First hole band in a continuum model of twisted bilayer MoTe₂ at 2°

Take a moiré period of 10.1 nm and a mass of 0.6 mₑ, rounded so that a wave p = (h, j), in reciprocal vectors 60° apart, costs 33|p|² = 33(h² + hj + j²) meV. Summing over g = (1, 0), (−1, 1), (0, −1), and with illustrative couplings, one valley's holes see −10 Σ cos(g·r + 108°) in layer 1 and −10 Σ cos(g·r − 108°) in layer 2. Tunnelling out of layer 2 multiplies by −9 Σ exp(iq·r), over q = (−1/3, −1/3), (2/3, −1/3), (−1/3, 2/3). Bloch vector k has p = k + G + K in layer 1 and k + G − K in layer 2, with K = (1/3, 1/3). G is any reciprocal vector. With bands E₁(k) ≤ E₂(k) ≤ …, bound the first one's width W and the gap Δ = min E₂ − max E₁, and test whether the band is topological.

Bounds not marked as approximate are rounded outwards (lower ones down, upper ones up), scaled squared distances up and margins down. Percentages and bounds on W and Δ come from the printed numbers.

The potential is at least −29.4 and the tunnelling at most 27 in norm, so H ≥ 33|p|² − 56.4. Using that on the waves beyond a cutoff, in the Schur complement, gives a lower matrix to set against Ritz's. At Γ and ±K, combine each wave with its turns by 120°, which takes (1, 0) to (−1, 1), and by 240°, weighted by 1, ωᵐ and ω²ᵐ, with ω = exp(2πi/3). H conserves this rotation index m, and the waves with |p|² ≤ 1/3 give these small matrices:

k | m | layer: diagonal entry | size of coupling | lowest level ≤ | with more waves
Γ | 0 | 1: 11 − 10 cos 108° ≈ 14.0902; 2: 11 − 10 cos 108° ≈ 14.0902 | 18 | −3.90 | [−5.05, −5.04]
Γ | 1 | 1: 11 − 10 cos 228° ≈ 17.691; 2: 11 − 10 cos 228° ≈ 17.691 | 9 | 8.70 | [2.24, 2.25]
Γ | 2 | 1: 11 − 10 cos 348° ≈ 1.22; 2: 11 − 10 cos 348° ≈ 1.22 | 9 | −7.78 | [−8.41, −8.40]
K | 0 | 1: 11 − 10 cos 108° ≈ 14.09; 2: 0 | 9√3 | −10.06 | [−12.52, −12.51]
K | 1 | 1: 11 − 10 cos 348° ≈ 1.22 | – | 1.22 | [−4.69, −4.68]
K | 2 | 1: 11 − 10 cos 228° ≈ 17.691 | – | 17.70 | [6.86, 6.87]

Inversion with the layers swapped gives −K the levels of K, with the same m. In the whole zone |k| ≤ 1/√3, and one lower matrix serves for all levels below −3 if the omitted waves lie higher:

waves | omitted waves at least | upper − lower for E₁ and E₂ at the corners
24 | 33(√(13/3) − 1/√3)² − 56.4 ≈ 18 | up to about 0.98
42 | 33(√(19/3) − 1/√3)² − 56.4 ≈ 68 | up to about 0.020
72 | 33(√(31/3) − 1/√3)² − 56.4 ≈ 173 | up to about 5.1×10⁻⁵

The symmetry k → −k, the rotations and a mirror with complex conjugation leave 1/12 of the zone, a triangle with corners Γ = (0, 0), M = (1/2, 0) and K = (1/3, 1/3). Cut it into cells, and let μ ≤ E₁ be the lower matrix's least eigenvalue. For any point c, μ − 33|k − c|² is concave in k, so its least value at the corners bounds the whole cell. With rounded entries, four triangles give E₁ ≥ −12.76:

corners | μ there | c | 33 × squared distance to c | least difference
Γ, M, (1/6, 1/6) | −8.41, −12.10, −11.18 | (0.36, 0) | 4.28, 0.65, 1.09 | −12.75
(1/6, 1/6), (1/3, 1/12), K | −11.18, −11.83, −12.52 | (0.33, 0.25) | 1.56, 0.90, 0.24 | −12.76
(1/3, 1/12), (5/12, 1/6), K | −11.83, −12.31, −12.52 | (0.33, 0.25) | 0.90, 0.24, 0.24 | −12.76
(1/3, 1/12), M, (5/12, 1/6) | −11.83, −12.10, −12.31 | (0.45, 0.11) | 0.58, 0.31, 0.09 | −12.41

From above, freeze each cell's lowest state at its centre. Its energy is convex in k, so the corners prove E₁ ≤ −7.37:

corners | frozen state's energy there
Γ, (1/4, 0), (1/12, 1/12) | −7.37, −10.23, −9.42
(1/12, 1/12), (1/4, 0), (1/6, 1/6) | −9.38, −10.39, −10.94
(1/6, 1/6), M, K | −10.71, −11.16, −11.88
(1/4, 0), M, (1/6, 1/6) | −10.55, −11.62, −10.55

E₂ is bounded from below like E₁, after adding to the lower matrix a large multiple of the projector on the centre's lowest state, which has rank one. Conversely, E₁ ≤ −12.5186 at K, E₁ ≥ −8.4057 at Γ and E₂ ≤ −5.1954 at M, so Δ ≤ 3.2103 and W ≥ 4.1129. The slack is the distance to that, as a share of it. Now bisect the worst cell repeatedly, each half keeping its parent's bound if that is better. Here the corner values and distances aren't rounded.

triangles, at most | min E₁ ≥ | max E₁ ≤ | min E₂ ≥ | W ≤ | slack | time
4 | −12.75 | −7.37 | −6.25 | 5.38 | 31% | 0.2 s
16 | −12.5227 | −8.4051 | −5.3210 | 4.1176 | 0.11% | 0.6 s
64 | −12.5227 | −8.4051 | −5.1956 | 4.1176 | 0.11% | 1.6 s

So 4.1129 ≤ W ≤ 4.1176 and 3.2095 ≤ Δ ≤ 3.2103 meV. The band is isolated, with Δ/W ≥ 0.77, and has m = 2, 0 and 0 at Γ, K and −K. Up to sign, their sum is the Chern number modulo 3, so it isn't zero.

As the bias (half of which is added to layer 1, and half taken from the last layer) varies from its 0 meV, these are the lowest state's m and the least margin by which it lies below the next:

bias | Γ | K | −K
0 | 2, by 3.3 | 0, by 7.8 | 0, by 7.8
5 | 2, by 3.7 | 0, by 11 | 0, by 4.5
15 | 2, by 5.6 | 0, by 18 | 1, by 0.84
40 | 2, by 9.3 | 0, by 27 | 1, by 7.9
80 | 2, by 11 | 0, by 29 | 1, by 11

So bands 1 and 2 touch at −K between 5 and 15.